Testing the harmonic approximation for a quartic potential on the line

(a) A particle on the line has H = −d²/dx² + V with V = x⁴/4 + |x|³/2 + 4x² (ħ²/2m = 1). E₀ is its lowest energy. Let C be the estimate of E₀ from the harmonic approximation at the minimum of V. Prove or refute the claim E₀ ≥ C.
(b) E₀ is its lowest energy among odd states. The rest is as in (a).

Bounds are rounded outwards (lower ones down, upper ones up). Gaps and percentages come from the rounded numbers as printed.

(a) The ground state has no node, so work among even states. By symmetry all formulas are written for x > 0.

V is least at x = 0, where V ≈ 4x², a 1-dimensional oscillator. So C = 2.

For real W(x), integrating ‖ψ′ + Wψ‖² by parts gives H = A†A + U, with A = d/dx + W and U = V + W′ − W² (W(0) = 0 leaves no boundary term). As A†A ≥ 0, E₀ ≥ inf U, and a number lies under U if the difference can be written with no negative term. With W = ax, U = x⁴/4 + x³/2 + (4 − a²)x² + a, and inf U is largest near a = 2.12. For W = 13x/6,
  W′ = 13/6 and W² = 169x²/36
  U = x⁴/4 + x³/2 − 25x²/36 + 13/6
  U − 166/81 = x⁴/4 + x³/2 − 25x²/36 + 19/162 = (x − 2/3)²(x²/4 + 5x/6 + 1/4) + (1/18)(x − 1/3)² ≥ 0
so E₀ ≥ 166/81 > 2.0493. That exceeds C, so the claim is true here.

Upper bound. The mean energy of any trial state is at least E₀. The state ψ = e^(−a²x²/2) has ⟨xⁿ⁺²⟩/⟨xⁿ⟩ = (n + 1)/(2a²) and ⟨x⟩ = 1/(√π·a), and kinetic energy a²/2. So ⟨H⟩ = a²/2 + 3/(16a⁴) + 1/(2√π·a³) + 2/a², which has a minimum near a = 1.49, and a = 3/2 gives E₀ ≤ 9/8 + 1/27 + 4/(27√π) + 8/9 < 2.1346.

So 2.0493 ≤ E₀ ≤ 2.1346, a gap of 4.0% of the zero-point energy. Numerically (uncertified) E₀ ≈ 2.13352. On the same scale the lower bound misses it by 3.9%, and the upper by 0.051%. C = 2 lies below the numerical E₀ by 6.3% of that scale.

(b) Writing ψ = xf(|x|) makes f a radial function in 3 dimensions, with ∇²f = f″ + 2f′/x and weight x². Below, x stands for |x|.

V is least at x = 0, where V ≈ 4x², a 3-dimensional oscillator. So C = 3·2 = 6.

For real W(x), integrating ‖f′ + Wf‖² by parts gives H = A†A + U, with A = d/dx + W and U = V + div W − W², where div W = W′ + 2W/x (it is enough to treat f that vanish near x = 0). With W = ax, U = x⁴/4 + x³/2 + (4 − a²)x² + 3a, and inf U is largest near a = 2.23. For W = 9x/4,
  div W = 27/4 and W² = 81x²/16
  U = x⁴/4 + x³/2 − 17x²/16 + 27/4
  U − 51/8 = x⁴/4 + x³/2 − 17x²/16 + 3/8 = (x − 1)²(x²/4 + x + 1/8) + (9/16)(x − 2/3)² ≥ 0
so E₀ ≥ 51/8 = 6.375. That exceeds C, so the claim is true here.

Upper bound. The state f = e^(−a²x²/2) has ⟨xⁿ⁺²⟩/⟨xⁿ⟩ = (n + 3)/(2a²) and ⟨x⟩ = 2/(√π·a), and kinetic energy 3a²/2. So ⟨H⟩ = 3a²/2 + 15/(16a⁴) + 2/(√π·a³) + 6/a², which has a minimum near a = 1.52, and a = 3/2 gives E₀ ≤ 27/8 + 5/27 + 16/(27√π) + 8/3 < 6.5612.

So 6.3750 ≤ E₀ ≤ 6.5612, a gap of 2.8% of the height above the bottom of the well. Numerically (uncertified) E₀ ≈ 6.55699. On the same scale the lower bound misses it by 2.8%, and the upper by 0.064%. C = 6 lies below the numerical E₀ by 8.5% of that scale.